Effective mass along ∇x from the ground state's density, in a hexagonal lattice with plane group p31m

In the infinite continuum, H = −∇² + (∇²√ρ)/√ρ has ground state √ρ, where

ρ = 1 + 0.4 C₁ + 0.3 C₂
C₁ = cos x + cos y + cos(x − y)
C₂ = sin(2x − y) − sin(x − 2y) − sin(x + y)

The coordinates are the phases of the reciprocal basis vectors, in which ∇² = ∂x² + ∂x∂y + ∂y². For small k along ∇x the lowest band is φ|k|². Bound φ = m/m*, which is also a mean-field condensate's superfluid fraction at this density.

Bounds are rounded outwards (lower ones down, upper ones up). Percentages come from the printed numbers.

For periodic u, the state √ρ exp(iκ(x + u)) has energy κ²J, where J = ⟨ρ|∇(x + u)|²⟩ is a mean over the cell. The best u is exact to order κ², so φ = min J. Subdividing the cell proves 0.1 ≤ ρ ≤ 2.21, so φ ≥ 0.1. By Cauchy–Schwarz, any conserved current also gives a lower bound. A uniform one gives φ ≥ 1/⟨1/ρ⟩ ≥ 0.60. At fixed x, ρ averages to 1 + 0.4 cos x, so the best u(x) gives the harmonic mean of that, φ ≤ 0.92.

Any u has a residual r = ∇·ρ∇(x + u), and correcting it would lower J by exactly ⟨r (−∇·ρ∇)⁻¹ r⟩. Replacing ρ there by its extremes puts the minimum between J − R/0.1 and J − R/2.21, where R = ⟨r (−∇²)⁻¹ r⟩. These 14 waves are needed, with −∇²f = tf:

wave | t | mean square
f₁ = sin x | 1 | 1/2
f₂ = sin y + sin(x − y) | 1 | 1
f₃ = cos(2x − y) − cos(x + y) | 3 | 1
f₄ = cos y − cos(x − y) | 1 | 1
f₅ = sin(2x − y) + sin(x + y) | 3 | 1
f₆ = sin 2x | 4 | 1/2
f₇ = cos 2y − cos(2x − 2y) | 4 | 1
f₈ = sin 2y + sin(2x − 2y) | 4 | 1
f₉ = cos(3x − y) − cos(2x + y) | 7 | 1
f₁₀ = cos(3x − 2y) − cos(x + 2y) | 7 | 1
f₁₁ = cos(2x − 3y) − cos(x − 3y) | 7 | 1
f₁₂ = sin 3x | 9 | 1/2
f₁₃ = sin 3y + sin(3x − 3y) | 9 | 1
f₁₄ = sin(4x − 2y) + sin(2x + 2y) | 12 | 1

∇x·∇C₁ = −f₁ − 0.5 f₂ and ∇x·∇C₂ = 1.5 f₃. So u = 0 has r = −0.4 f₁ − 0.2 f₂ + 0.45 f₃ and R = 0.4²×(1/2)/1 + 0.2²×1/1 + 0.45²×1/3 ≈ 0.1875, giving −0.88 ≤ φ ≤ 0.92, which gains nothing from below. Next vary u in f₁, f₂ and f₃.

−∇·(C₁∇f₁) = (1/4) f₂ + (3/4) f₅ + f₆
−∇·(C₂∇f₁) = (1/4) f₄ − (1/2) f₇ − (5/4) f₉
−∇·(C₁∇f₂) = (1/2) f₁ − (1/4) f₂ + (3/4) f₅ + f₈
−∇·(C₂∇f₂) = (1/4) f₄ − (1/2) f₇ − (5/4) f₁₀ + (5/4) f₁₁
−∇·(C₁∇f₃) = −(3/4) f₄ − (3/2) f₇ + (9/4) f₉ + (9/4) f₁₀
−∇·(C₂∇f₃) = (3/4) f₅ − (9/2) f₁₂ − (9/4) f₁₃ + 3 f₁₄

With coefficients c₁, c₂ and c₃, J = 1 + 0.4 c₁ + 0.4 c₂ − 0.9 c₃ + 0.5 c₁² + 0.2 c₁c₂ + 0.9 c₂² + 3 c₃². Near its minimum, u = −0.36 f₁ − 0.18 f₂ + 0.15 f₃ has J ≈ 0.823 and
r = −0.004 f₁ − 0.002 f₂ + 0.0855 f₄ + 0.12825 f₅ + 0.144 f₆ + 0.009 f₇ + 0.072 f₈ − 0.27 f₉ − 0.2025 f₁₀ + 0.0675 f₁₁ + 0.2025 f₁₂ + 0.10125 f₁₃ − 0.135 f₁₄.
Then R ≈ 0.0386 (its largest parts being 27% from f₉, 19% from f₄ and 15% from f₁₀), so 0.43 ≤ φ ≤ 0.81. The best u has the symmetry of ∇x·∇ρ, and all such waves up to a cutoff give:

symmetrized waves in u | J ≤ | φ ≥ | φ ≤ | width/(1 − φ) | time
5 with t ≤ 3 | 0.81 | 0.53 | 0.80 | 116% | 6 ms
14 with t ≤ 7 | 0.79 | 0.67 | 0.79 | 52% | 0.9 ms
34 with t ≤ 19 | 0.772 | 0.751 | 0.771 | 8.6% | 1 ms
78 with t ≤ 43 | 0.7688 | 0.7654 | 0.7686 | 1.4% | 2 ms
175 with t ≤ 97 | 0.76818 | 0.76798 | 0.76817 | 0.082% | 3 ms
388 with t ≤ 217 | 0.7681390 | 0.7681339 | 0.7681388 | 0.0021% | 33 ms

So 1.3018480 ≤ m*/m ≤ 1.3018564. Second order in ρ − 1 gives 1 − 0.1875, which is provably too high, by about 19% of 1 − φ.

Changing the modulation gives:

ρ | second order | certified φ
1 + 0.2 C₁ + 0.15 C₂ | 0.953 | [0.951, 0.952]
1 − 0.2 C₁ − 0.15 C₂ | 0.953 | [0.947, 0.948]
1 + 0.3 C₂ | 0.933 | [0.925, 0.926]
1 + 0.4 C₁ | 0.880 | [0.878, 0.879]